Glauber dynamics of the Blume–Capel model on the honeycomb lattice with a site on every edge

Every site of the honeycomb lattice with a site on every edge (each corner site has 3 neighbours; each edge site has 2 neighbours) has a spin +, 0 or −. A configuration's weight has a factor 2/3 per bond that is ++ or −− (its inverse if +−) and 2 per nonzero spin. At rate 1 each site is redrawn given the rest. Bound the generator's least nonzero decay rate Δ, for all large periodic systems whose sides are multiples of 6 cells.

All bounds and ranges are rounded outwards (lower limits down, upper ones up). The percentage width comes from the printed bounds.

Dobrushin's bound. A one-site difference between two coupled copies heals at rate 1. It spreads to a neighbour no faster than its influence, the total variation by which it changes that neighbour's law. So Δ ≥ 1 − Σ influence. Throughout, outside neighbours are treated as independent, even if shared or adjacent, which only adds cases. A site's law, as one neighbour (the partner) changes, with one row for each value of its odds, up to symmetry:
other neighbours | odds +:0:− without the partner | odds if the partner is +, 0, − | influence (decimals rounded up)
corner site:
+− | 2:1:2 | 4:3:9, 2:1:2, 9:3:4 | 5/16
+0 | 4:3:9 | 16:18:81, 4:3:9, 2:1:2 | 7/23
++ | 16:18:81 | 64:108:729, 16:18:81, 4:3:9 | 0.2467
edge site:
0 | 2:1:2 | 4:3:9, 2:1:2, 9:3:4 | 5/16
+ | 4:3:9 | 16:18:81, 4:3:9, 2:1:2 | 7/23
Here weighting corner and edge sites 11:9 multiplies each term by the neighbour's weight over the site's, and 1 − max((27/11)·5/16, (22/9)·5/16) gives Δ ≥ 41/176.

Pairs. Minus the generator is a sum H of projectors hₓ = 1 − (conditional average over site x), which commute unless adjacent, so H² ≥ H + Σ{h,h′} over bonds. Also {h,h′} ≥ −c(th + h′/t) for any t > 0, with c the two sites' maximal correlation given the rest. The largest distinct values:
their odds without each other | joint weights | c²
2:1:2, 2:1:2 | [[8,6,18], [6,3,6], [18,6,8]] | 25/256
So the largest c equals the largest influence, and this gains nothing on Dobrushin.

The coefficient of h may depend on the other sites, which h leaves alone. An exact check shows {h,h′} + ah + a′h′ ≥ 0 with these a, listed by the site's odds without its partner, for partner +, 0, −:
corner site: 16:18:81 → 0.24, 0.25, 0.15; 4:3:9 → 0.23, 0.22, 0.26; 2:1:2 → 0.28, 0.2, 0.28; 9:3:4 → 0.26, 0.22, 0.23; 81:18:16 → 0.15, 0.25, 0.24
edge site: 4:3:9 → 0.35, 0.32, 0.35; 2:1:2 → 0.39, 0.35, 0.39; 9:3:4 → 0.35, 0.32, 0.35
Over its bonds, a site's a add up, in some of the tightest cases, to 0.15 + 2·0.28 = 0.71 amid ++− (corner); 0.26 + 0.2 + 0.26 = 0.72 amid +0− (corner); 2·0.28 + 0.15 = 0.71 amid +−− (corner); 2·0.35 = 0.7 amid ++ (edge); 0.32 + 0.39 = 0.71 amid +0 (edge); 0.35 + 0.35 = 0.7 amid +− (edge); 0.39 + 0.32 = 0.71 amid 0− (edge). The largest possible sum is 0.72, so Δ ≥ 0.28.

Clusters. A semidefinite program shares the products in H² among the bonds and the connected sets of k sites, so that each set's Σb{h,h′} + Σah is ≥ 0 for every boundary. Then Δ ≥ 1 − Σa, summed over the sets that contain a site.
k | shapes | boundary cases | Δ ≥ (each a constant) | Δ ≥ (each a depends on the neighbours) | unknowns in the latter | seconds
2 | 1 | 15 | 0.234 | 0.303 | 24 | 0.03
3 | 2 | 48 | 0.265 | 0.314 | 76 | 0.7
4 | 2 | 70 | 0.294 | 0.318 | 111 | 23
Without the positive products of non-neighbours, k = 4 gives 0.311.

Upper bound. Δ ≤ ⟨H²⟩/⟨H⟩ for any test function. Take Σεₓuₓ, with u = 1, 0, −1 on +, 0, − and ε alternating in sign, of size 4:3 on corner and edge sites. With dₓ = hₓuₓ, the ratio is 1 + 2Σ_bonds Re(ε*ε′)⟨dd′⟩/Σ_sites |ε|²⟨d²⟩. Each average lies between its extremes over all boundary conditions of a surrounding patch:
patch | ⟨d²⟩ corner | ⟨d²⟩ edge | ⟨dd′⟩ | Δ ≤
5 sites (0.01 s) | 0.592 to 0.631 | 0.651 to 0.684 | 0.169 to 0.182 | 0.371
10 sites (0.06 s) | 0.613 to 0.622 | 0.666 to 0.672 | 0.175 to 0.179 | 0.338
12 sites (0.2 s) | 0.615 to 0.62 | 0.667 to 0.671 | 0.176 to 0.179 | 0.333
Per cell, the last is 1 + (−144·0.176)/(32·0.62 + 27·0.671). So 0.318 ≤ Δ ≤ 0.333, a width of 4.5% of the upper bound.